17 strictly correlated electrons in a dome-shaped dot

In the continuous plane, 17 electrons have a density ρ ∝ √(1 − r²/4) for r < 2. Pairs at distance d repel with w = 1/d − 1/√(d² + 16). V is the least mean repulsion of any plan, a joint distribution of the 17 positions with density ρ.

Bounds on V are rounded outwards (lower ones down, upper ones up), and percentages come from the printed numbers unless stated otherwise.

A first bound uses only ∫r²ρ = 17·1.6 = 27.2. As Σ_{i<j} d² = 17Σ|r_i|² − |Σr_i|², the mean d² of the 136 pairs is at most (1/8)·27.2 = 3.4, and since w is falling and convex in d², V is at least 136 times w at that d²: V ≥ 42.8.

Upper bounds. The mean number N(r) within r is 1, 2, … at r = 0.398, 0.566, 0.697, 0.809, 0.910, 1.00, 1.09, 1.18, 1.26, 1.34, 1.42, 1.49, 1.57, 1.66, 1.74, 1.84. Cut ρ into 1700 thin annuli of equal weight, deal them into 100 equally likely configurations, optimize each one's angles and rotate it at random. Placing electrons at N(r) = t, 1 + t, 2 + t, … for 0 < t < 1 gives V ≤ 65.712, the zigzag t, 2 − t, 2 + t, 4 − t, 4 + t, … gives 65.531, and annealing the deal gives 65.474 (12 s).

Lower bounds. Suppose w ≥ g = u(r) + u(r′) + Σ_{l≤L} K_l(r, r′) cos lθ at all radii and mutual angles θ, where each kernel K_l is positive semidefinite. Summed over all pairs and self-pairs, its term is a sum of squared multipole moments, which average at least those of ρ (zero for l > 0). So V ≥ 16∫ρu + ½∬ρρK₀ − ½Σ∫ρK_l(r, r). A semidefinite program finds g in 20 radial splines, and interval arithmetic checks it everywhere, lowering it slightly where needed. Gaps to the best plan are relative to its repulsion:
L | unknowns | V ≥ | gap | time | g at r = r′ = 1.2
0 | 210 | 34.036 | 48% | 5 s | 0.202
1 | 420 | 51.161 | 22% | 7 s | 0.358 + 0.240 cos θ
2 | 630 | 58.742 | 10% | 7 s | 0.458 + 0.388 cos θ + 0.132 cos 2θ
3 | 840 | 62.320 | 4.8% | 7 s | 0.529 + 0.502 cos θ + 0.225 cos 2θ + 0.082 cos 3θ
4 | 1050 | 64.042 | 2.2% | 7 s | 0.578 + 0.578 cos θ + 0.287 cos 2θ + 0.133 cos 3θ + 0.048 cos 4θ
6 | 1470 | 65.221 | 0.39% | 9 s | 0.639 + 0.678 cos θ + 0.371 cos 2θ + 0.201 cos 3θ + 0.103 cos 4θ + 0.047 cos 5θ + 0.016 cos 6θ
8 | 1890 | 65.389 | 0.13% | 12 s | 0.662 + 0.717 cos θ + 0.404 cos 2θ + 0.231 cos 3θ + 0.128 cos 4θ + 0.066 cos 5θ + 0.031 cos 6θ + 0.012 cos 7θ + 0.003 cos 8θ
12 | 2730 | 65.392 | 0.13% | 25 s | 0.662 + 0.717 cos θ + 0.405 cos 2θ + 0.231 cos 3θ + 0.128 cos 4θ + 0.067 cos 5θ + 0.031 cos 6θ + 0.012 cos 7θ + 0.003 cos 8θ
Terms of g under 0.0005 in size are left out.

So 65.392 ≤ V ≤ 65.474. What follows is uncertified. In the best plan, multipole fluctuations account for 3% of the unrounded gap (l = 0), 5% (l = 1), 5% (l = 2), 4% (l = 3), 5% (l = 4), 4% (l = 6) and 2% (l = 7). The rest is any other l, w − g on the plan's pairs, and discretization.

The bound's derivative approximates the Kantorovich potential v = δV/δρ; a trap −v would balance the repulsion. The last three columns are averages over the best plan, for an electron at r and for the count within r:
r | N(r) | ρ | v − v(1.9) | outward force | distance to nearest neighbour | count's variance
0.18 | 0.21 | 2.0 | 6.51 | 0.81 | 0.73 | 0.2
0.31 | 0.61 | 2.0 | 6.37 | 1.3 | 0.74 | 0.2
0.62 | 2.39 | 1.9 | 5.76 | 2.6 | 0.73 | 0.4
0.82 | 4.10 | 1.9 | 5.15 | 3.4 | 0.74 | 0.5
0.99 | 5.85 | 1.8 | 4.52 | 4.1 | 0.74 | 0.3
1.1 | 7.10 | 1.7 | 4.04 | 4.6 | 0.78 | 0.1
1.3 | 9.54 | 1.5 | 3.04 | 5.4 | 0.77 | 0.2
1.4 | 10.81 | 1.4 | 2.50 | 5.4 | 0.79 | 0.8
1.6 | 13.33 | 1.2 | 1.43 | 5.1 | 0.84 | 0.3
1.7 | 14.51 | 1.1 | 0.926 | 4.9 | 0.88 | 0.6
1.9 | 16.48 | 0.63 | 0 | 4.3 | 0.91 | 0.2

How closely the rounded series for g follow w at r = r′ = 1.2:
θ | w | L = 1 | L = 2 | L = 4 | L = 12
15° | 2.943 | 0.590 | 0.947 | 1.503 | 1.945
30° | 1.363 | 0.566 | 0.860 | 1.198 | 1.321
45° | 0.845 | 0.528 | 0.732 | 0.845 | 0.842
60° | 0.594 | 0.478 | 0.586 | 0.567 | 0.592
75° | 0.450 | 0.420 | 0.444 | 0.409 | 0.449
90° | 0.359 | 0.358 | 0.326 | 0.339 | 0.357
105° | 0.299 | 0.296 | 0.243 | 0.298 | 0.298
120° | 0.259 | 0.238 | 0.198 | 0.255 | 0.258
150° | 0.215 | 0.150 | 0.188 | 0.197 | 0.215
180° | 0.202 | 0.118 | 0.202 | 0.202 | 0.202

Each program's dual is a relaxed pair distribution. In any plan 17 + 2⟨Σ_{i<j} cos lθ⟩ is a mean square, but these distributions need to keep it nonnegative only for l ≤ L:
l | L = 1 | L = 2 | L = 4 | L = 12 | plan
1 | 0.4 | 0.1 | 0.3 | 0.2 | 0.2
2 | −249 | 1.2 | 0.6 | 1.3 | 1.1
3 | 64 | −239 | 0.7 | 1.0 | 1.0
4 | 269 | 75 | 7 | 1.2 | 1.2
5 | −58 | 43 | −191 | 9 | 9
6 | −214 | 241 | 92 | 13 | 6